Bounds on the charge dispersion of a superconducting island with Josephson energy −10 cos φ − 5 cos 2φ + 0.6 cos 6φ

A superconducting island has H = 4(n − g)² + V in units of its charging energy e²/2C, with V = −10 cos φ − 5 cos 2φ + 0.6 cos 6φ. The phase φ has period 2π, and n = −i d/dφ counts Cooper pairs, with no cut-off. The offset charge is g. V has a local minimum of −14.4 at φ = 0; local minima of 5.27 at φ ≈ ±2.79; a local maximum of 5.60 at φ = π; local maxima of 8.10 at φ ≈ ±2.09. Bound the charge dispersion, Δ, which is the ground energy at g = ½ minus that at g = 0.

Bounds, including derived ones, are rounded outwards (lower ones down, upper ones up). The relative width of Δ's interval comes from the printed numbers.

Gauging g away makes ψ periodic at g = 0 and antiperiodic at g = ½. Let E₀ be the lowest periodic level, and E₊ and E₋ the lowest even and odd antiperiodic ones, so that Δ = min(E₊, E₋) − E₀. In z = cos φ, V = 19.2z⁶ − 28.8z⁴ + 0.8z² − 10z + 4.4. Each of these states has the sign of a known function G, so μₜ = ∫zᵗ Gψ dφ are moments of a positive measure (Handy and Bessis). Write (H − E)Gh = GR, with primes for d/dz. Then ∫GRψ = 0 for h = zᵗ is their recursion, and their Hankel minors are nonnegative.
For E₀, with G = 1 and μ₀ = 1:
  R = (4z² − 4)h″ + 4zh′ + (19.2z⁶ − 28.8z⁴ + 0.8z² − 10z + 4.4 − E)h
  19.2μₜ₊₆ − 28.8μₜ₊₄ + 0.8μₜ₊₂ − 10μₜ₊₁ + [0.4(10t² + 11) − E]μₜ − 4t(t − 1)μₜ₋₂ = 0
  μ₆ = (−22 + 5E + 50μ₁ − 4μ₂ + 144μ₄)/96
  μ₇ = (−42μ₁ + 5Eμ₁ + 50μ₂ − 4μ₃ + 144μ₅)/96
  μ₈ = (14 + 15E + 150μ₁ − 216μ₂ + 10Eμ₂ + 100μ₃ + 424μ₄)/192
  μ₄μ₆ − μ₅² = (−22μ₄ + 5Eμ₄ + 50μ₁μ₄ − 4μ₂μ₄ + 144μ₄² − 96μ₅²)/96 ≥ 0
For E₊, with G = cos(φ/2) and μ₀ = 1:
  R = (4z² − 4)h″ + (8z − 4)h′ + (19.2z⁶ − 28.8z⁴ + 0.8z² − 10z + 5.4 − E)h
  19.2μₜ₊₆ − 28.8μₜ₊₄ + 0.8μₜ₊₂ − 10μₜ₊₁ + [0.2(20t² + 20t + 27) − E]μₜ − 4tμₜ₋₁ − 4t(t − 1)μₜ₋₂ = 0
  μ₆ = (−27 + 5E + 50μ₁ − 4μ₂ + 144μ₄)/96
  μ₇ = (20 − 67μ₁ + 5Eμ₁ + 50μ₂ − 4μ₃ + 144μ₅)/96
  μ₈ = (−1 + 15E + 230μ₁ − 306μ₂ + 10Eμ₂ + 100μ₃ + 424μ₄)/192
  μ₄μ₆ − μ₅² = (−27μ₄ + 5Eμ₄ + 50μ₁μ₄ − 4μ₂μ₄ + 144μ₄² − 96μ₅²)/96 ≥ 0
For E₋, with G = sin(φ/2) and μ₀ = 1:
  R = (4z² − 4)h″ + (8z + 4)h′ + (19.2z⁶ − 28.8z⁴ + 0.8z² − 10z + 5.4 − E)h
  19.2μₜ₊₆ − 28.8μₜ₊₄ + 0.8μₜ₊₂ − 10μₜ₊₁ + [0.2(20t² + 20t + 27) − E]μₜ + 4tμₜ₋₁ − 4t(t − 1)μₜ₋₂ = 0
  μ₆ = (−27 + 5E + 50μ₁ − 4μ₂ + 144μ₄)/96
  μ₇ = (−20 − 67μ₁ + 5Eμ₁ + 50μ₂ − 4μ₃ + 144μ₅)/96
  μ₈ = (−1 + 15E + 70μ₁ − 306μ₂ + 10Eμ₂ + 100μ₃ + 424μ₄)/192
  μ₄μ₆ − μ₅² = (−27μ₄ + 5Eμ₄ + 50μ₁μ₄ − 4μ₂μ₄ + 144μ₄² − 96μ₅²)/96 ≥ 0

An h with R > 0 contradicts this, and so excludes E. For G = 1 and E = −7.4,
  h = −z⁴ − 30z³ − 30z² − 38z − 12
  h′ = −4z³ − 90z² − 60z − 38
  h″ = −12z² − 180z − 60
  R = −19.2z¹⁰ − 576z⁹ − 547.2z⁸ + 134.4z⁷ + 632.8z⁶ + 1080.4z⁵ + 545.8z⁴ − 1164.4z³ − 415.6z² + 239.6z + 98.4
R is positive for −1 < z < 1, with minimum 5.1 at z ≈ 0.677. Here h changes sign at z ≈ −0.390. Kept only where h < 0, so that hR < 0, the test function is a trial state of energy below E, so E₀ < −7.4.
For G = cos(φ/2) and E = −9,
  h = z² + 0.7
  h′ = 2z
  h″ = 2
  R = 19.2z⁸ − 15.36z⁶ − 19.36z⁴ − 10z³ + 38.96z² − 15z + 2.08
R is positive for −1 < z < 1, with minimum 0.090 at z ≈ 0.943. As h > 0 too, the local energy E + R/h exceeds E, and E₊ > −9 (Barta).
The table has the best bounds found as more moments are used, each with an exactly checked h. Diagonalization guides the search for E.

moments up to | E₀ | E₊ | E₋ | Δ | seconds
z⁶ | [−14.5, 8.2] | [−13.5, 9.2] | [−13.5, 9.2] | ≤ 23.7 | 0.1
z⁸ | [−9.5, −3.4] | [−8.9, −5.5] | [−1.1, 5.9] | ≤ 4 | 0.1
z¹⁰ | [−8.52, −7.62] | [−8.52, −7.62] | [2.6, 4.1] | ≤ 0.9 | 0.1
z¹² | [−8.26, −7.86] | [−8.19, −7.95] | [3.13, 3.68] | ≤ 0.31 | 0.2
z¹⁶ | [−8.0668, −8.0654] | [−8.0638, −8.0622] | [3.3388, 3.3422] | [0.0016, 0.0046] | 0.3
z²⁰ | [−8.066113, −8.066083] | [−8.0630203, −8.063010] | [3.340449, 3.340502] | [0.0030627, 0.0031030] | 0.4
z²⁴ | [−8.06609802, −8.06609780] | [−8.06301561, −8.06301550] | [3.34047797, 3.34047823] | [0.00308219, 0.00308252] | 0.8

The last interval for Δ has a width of 1.1×10⁻⁴ times its midpoint. At g = ½ the ground state is even about φ = 0 in this gauge, and the first excitation energy lies in [11.40349347, 11.40349384].

The same method gives Δ as the capacitance is scaled, with V and the unit of energy kept. The factor 3 was not tried, as diagonalization gives too small a Δ there.

factor | Δ
0.5 | [0.088663, 0.088676]
1 | [0.00308219, 0.00308252]
2 | [0.00002561937, 0.00002562029]